Weighted cluster bounds for the t–J model on the checkerboard lattice at n = 3/4

Spin-½ electrons move on an infinite two-dimensional lattice with sites A and B in each cell, and the operators c are projected so that no site is doubly occupied. Each cell's bonds, with the far end's cell offset in brackets, are of two types:
  α (sides): A–B, A–B(1,0), B–A(0,1), A–B(1,−1)
  β (diagonals): A–A(1,0), B–B(0,1)
Each site has six bonds.

  H = Σ_bonds [−t T_ij + J(S_i·S_j − (1/4) n_i n_j)],

with T_ij = Σ_σ (c†_iσ c_jσ + h.c.), n_i = n_i↑ + n_i↓ and S_i the spin at i. Here t = −1 and J = 1.5. There are n = 3/4 electrons per site, or 3/2 per cell, and e is the ground-state energy per site. How well do clusters of 2 to 10 sites bound e from below?

Bounds are rounded outwards (lower ones down, upper ones up), and a tiny safety margin can shift even round values. Unless stated otherwise, gaps and percentages come from the printed numbers.

Single bonds. Sharing each site's terms equally among its bonds writes H − μ Σ n_i, with μ = −3, as a sum of two-site operators h.
  α, 4 per cell: h = T_12 + 1.5 S_1·S_2 − 0.375 n_1 n_2 + 0.5(n_1 + n_2). With N = 0 to 2 electrons the lowest levels are 0, −0.5 and −0.5.
  β, 2 per cell: the same h as α.
A cell has ⟨Σ n_i⟩ = 1.5, so e ≥ [4 × (−0.5) + 2 × (−0.5) − 3 × 1.5]/2 = −3.7500.

Upper bounds come from trial states. Uncorrelated sites, filled at random, have energy −81/128. A Fermi sea with one fixed spin direction on each site in a doubled cell (a net spin of 0.12 per site, densities that differ by up to 0.33 on equivalent sites) gives e ≤ −1.3935. Separate strips holding 5/6 of the bonds, in matrix-product states of bond dimension 120, give e ≤ −1.7096. A gap is the distance from a lower bound to −1.7096, relative to the energy −81/128 + 1.7096 ≈ 1.0768 gained over the uncorrelated sites.

Anderson's clusters. Averaging a ground state over the lattice's symmetries keeps its energy and gives equivalent terms equal means. All sites are equivalent. So if a cluster operator h has the same total coefficient, for each type of term, as one cell of H − μ Σ n_i, then 2e − 1.5μ = ⟨h⟩, which is at least the lowest level λ of h over all sectors of particle number and Sᶻ. Each bound has its own best μ, and a cluster's means refer to a mixture of the lowest states of h with the right density. The table gives the lower bound on e when each total is shared equally, and when the shares are optimized. Sites are named by position, so B10 is site B of cell (1,0).
row | sites | shape | bonds | largest sector | equal weights | optimized | gap | seconds
(a) | A01 B10 A11 | triangle | 2α 1β | 6 | −2.4376 | −2.4376 | 68% | <0.1
(b) | A01 B10 A11 B11 | complete graph | 4α 2β | 12 | −2.1251 | −2.1251 | 39% | <0.1
(c) | A01 B01 B10 A11 B11 | four triangles, one dangling site | 5α 2β | 30 | −2.3260 | −2.1137 | 38% | 0.1
(d) | A01 B01 A02 B10 A11 B11 | four triangles, 4-ring | 7α 2β | 90 | −2.4379 | −2.1041 | 37% | 0.2
(e) | A01 A02 B10 A11 B11 A12 | five triangles | 6α 3β | 90 | −2.1426 | −2.0805 | 34% | 0.2
(f) | A01 A02 B10 A11 B11 A12 B12 | eight triangles | 8α 4β | 210 | −2.0297 | −1.9902 | 26% | 0.2
(g) | A01 B01 A02 B10 A11 B11 A12 B12 | eight triangles, 4-ring | 10α 4β | 560 | −2.1698 | −1.9901 | 26% | 1
(h) | A01 B01 A02 B10 A11 B11 A12 B12 B21 | eight triangles, two 4-rings | 12α 4β | 1680 | −2.2040 | −1.9879 | 26% | 1
(i) | A01 B01 A02 B02 B10 A11 B11 A12 B12 | nine triangles, 4-ring | 11α 5β | 1680 | −2.1066 | −1.9827 | 25% | 6
(j) | A01 A02 B10 A11 B11 A12 B12 B20 A21 B21 | twelve triangles, 4-ring | 13α 6β | 4200 | −2.0446 | −1.9424 | 22% | 8
With equal weights (c), (d), (e), (g), (h), (i) and (j) each lose to some smaller cluster. Optimized, (f) with 7 sites beats every equal-weight row.

Number the sites as listed, from 1. Row (c) has bonds α 12 13 15 34 45, β 14 35. Its optimized weights, at μ = −1.23, round to
  h = 0.16 T_12 + 1.89(T_13 + T_15)/2 + 1.95(T_34 + T_45)/2 + 1.04 T_14 + 0.96 T_35 + 0.05 S_1·S_2 + 2.97(S_1·S_3 + S_1·S_5)/2 + 2.98(S_3·S_4 + S_4·S_5)/2 + 1.54 S_1·S_4 + 1.46 S_3·S_5 + 0.17 n_1 n_2 − 0.67(n_1 n_3 + n_1 n_5)/2 − (n_3 n_4 + n_4 n_5)/2 + 0.22 n_1 n_4 − 0.97 n_3 n_5 − 0.28 n_1 − 0.18 n_2 + 2.67(n_3 + n_5)/2 + 0.25 n_4.
With 0, 1, 2, … electrons the lowest levels are about 0.00, −1.13, −2.30, −2.383, −2.388, −2.04. The proved minimum gives e ≥ [−2.3882 − 1.23 × 1.5]/2 = −2.1166. A separate certificate, not shown, has less rounded coefficients, and its own minimum over all particle numbers gives −2.1137.

Row (d) has bonds α 12 14 16 23 36 45 56, β 15 46. Its optimized weights, at μ = −0.92, round to
  h = 0.19(T_12 + T_36)/2 + 1.87(T_14 + T_56)/2 + 0.97 T_16 + 0.02 T_23 + 0.95 T_45 + 2(T_15 + T_46)/2 + 0.08(S_1·S_2 + S_3·S_6)/2 + 2.93(S_1·S_4 + S_5·S_6)/2 + 1.47 S_1·S_6 + 0.03 S_2·S_3 + 1.49 S_4·S_5 + 3(S_1·S_5 + S_4·S_6)/2 + 0.45(n_1 n_2 + n_3 n_6)/2 − 1.06(n_1 n_4 + n_5 n_6)/2 − 0.42 n_1 n_6 + 0.18 n_2 n_3 − 0.65 n_4 n_5 − 0.75(n_1 n_5 + n_4 n_6)/2 + 0.85(n_1 + n_6)/2 − 0.8(n_2 + n_3)/2 + 1.79(n_4 + n_5)/2.
The levels are about 0.00, −0.60, −2.35, −2.67, −2.829, −2.836, −2.69. The proved minimum gives e ≥ [−2.8364 − 0.92 × 1.5]/2 = −2.1082. A separate certificate with less rounded coefficients gives −2.1041.

Row (e) has bonds α 13 15 25 34 45 56, β 14 26 35. Its optimized weights, at μ = −1.07, round to
  h = 1.54(T_13 + T_34)/2 + 1.76(T_15 + T_45)/2 + 0.7(T_25 + T_56)/2 + 0.81 T_14 + 0.24 T_26 + 0.95 T_35 + 2.32(S_1·S_3 + S_3·S_4)/2 + 2.77(S_1·S_5 + S_4·S_5)/2 + 0.91(S_2·S_5 + S_5·S_6)/2 + 1.17 S_1·S_4 + 0.37 S_2·S_6 + 1.46 S_3·S_5 − 0.87(n_1 n_3 + n_3 n_4)/2 − 0.51(n_1 n_5 + n_4 n_5)/2 − 0.12(n_2 n_5 + n_5 n_6)/2 − 0.78 n_1 n_4 + 0.23 n_2 n_6 − 0.2 n_3 n_5 + 1.87(n_1 + n_4)/2 − 0.52(n_2 + n_6)/2 + 0.56 n_3 + 0.23 n_5.
The levels are about 0.00, −0.85, −1.86, −2.38, −2.559, −2.561, −2.36. The proved minimum gives e ≥ [−2.5614 − 1.07 × 1.5]/2 = −2.0832. A separate certificate with less rounded coefficients gives −2.0805.

Row (h) has bonds α 12 14 16 23 36 38 45 56 59 67 78 79, β 15 37 46 68. In its certificate, at μ = −1.44, h is the sum over rows of the coefficient times the average of the operators.
operators | equal share | mean at equal shares (uncertified) | optimized coefficient, rounded
T_ij on α bonds, total 4:
  T_12, T_23, T_59, T_79 | 1/3 | −0.36 | 0.13
  T_14, T_38, T_45, T_78 | 1/3 | −0.22 | 1.48
  T_16, T_36, T_56, T_67 | 1/3 | −0.15 | 2.39
T_ij on β bonds, total 2:
  T_15, T_37 | 1/2 | −0.10 | 0.72
  T_46, T_68 | 1/2 | −0.49 | 1.28
S_i·S_j on α bonds, total 6:
  S_1·S_2, S_2·S_3, S_5·S_9, S_7·S_9 | 1/3 | −0.21 | 0.02
  S_1·S_4, S_3·S_8, S_4·S_5, S_7·S_8 | 1/3 | −0.04 | 2.01
  S_1·S_6, S_3·S_6, S_5·S_6, S_6·S_7 | 1/3 | −0.02 | 3.97
n_i n_j on α bonds, total −1.5:
  n_1 n_2, n_2 n_3, n_5 n_9, n_7 n_9 | 1/3 | 0.48 | 0.06
  n_1 n_4, n_3 n_8, n_4 n_5, n_7 n_8 | 1/3 | 0.57 | −1.59
  n_1 n_6, n_3 n_6, n_5 n_6, n_6 n_7 | 1/3 | 0.66 | 0.03
S_i·S_j on β bonds, total 3:
  S_1·S_5, S_3·S_7 | 1/2 | −0.42 | 1
  S_4·S_6, S_6·S_8 | 1/2 | −0.26 | 2
n_i n_j on β bonds, total −0.75:
  n_1 n_5, n_3 n_7 | 1/2 | 0.73 | −0.78
  n_4 n_6, n_6 n_8 | 1/2 | 0.47 | 0.03
n_i, total 2.88:
  n_1, n_3, n_5, n_7 | 4/9 | 0.85 | 2.26
  n_2, n_9 | 2/9 | 0.59 | −0.08
  n_4, n_8 | 2/9 | 0.69 | 1.13
  n_6 | 1/9 | 0.78 | −0.43
The levels are about 0.00, −1.30, −1.59, −1.67, −1.75, −1.794, −1.817, −1.816, −1.806, −1.12. The proved minimum gives e ≥ [−1.8167 − 1.44 × 1.5]/2 ≥ −1.9884. A separate certificate with less rounded coefficients gives −1.9879. Equal weights let ⟨T_15⟩ exceed ⟨T_46⟩ by 0.39, and the optimum brings both to about −0.32.

Reweighting (h) gains 0.2161, or 44% of its gap at equal weights. By the unrounded bounds of separate runs, reweighting only S_i·S_j gives 30% of that gain, only T_ij gives 22%, only n_i n_j gives 14% and only n_i gives 13%. Reweighting all but S_i·S_j gives 31%, all but T_ij gives 61%, all but n_i n_j gives 96% and all but n_i gives 92%.

The gap 0.2783 of (h) splits among the terms of H by the difference of their uncertified means:
term | coefficient per site | mean in the bound | in the best trial state | part of the gap
T_ij on α bonds | 2 | −0.2560 | −0.2263 | 0.0594
T_ij on β bonds | 1 | −0.3240 | −0.2010 | 0.1230
S_i·S_j on α bonds | 3 | −0.1201 | −0.1354 | −0.0459
n_i n_j on α bonds | −0.75 | 0.5334 | 0.5435 | −0.0076
S_i·S_j on β bonds | 1.5 | −0.1310 | −0.0275 | 0.1553
n_i n_j on β bonds | −0.375 | 0.5201 | 0.5363 | −0.0061
These approximate parts add up to 0.2781.

Result: −1.9424 ≤ e ≤ −1.7096, a gap of 22%. The lower bound comes from row (j), by a separate certificate that is not shown. The best mean-field energy found, −1.3935, is too high by 0.3161 to 0.5489.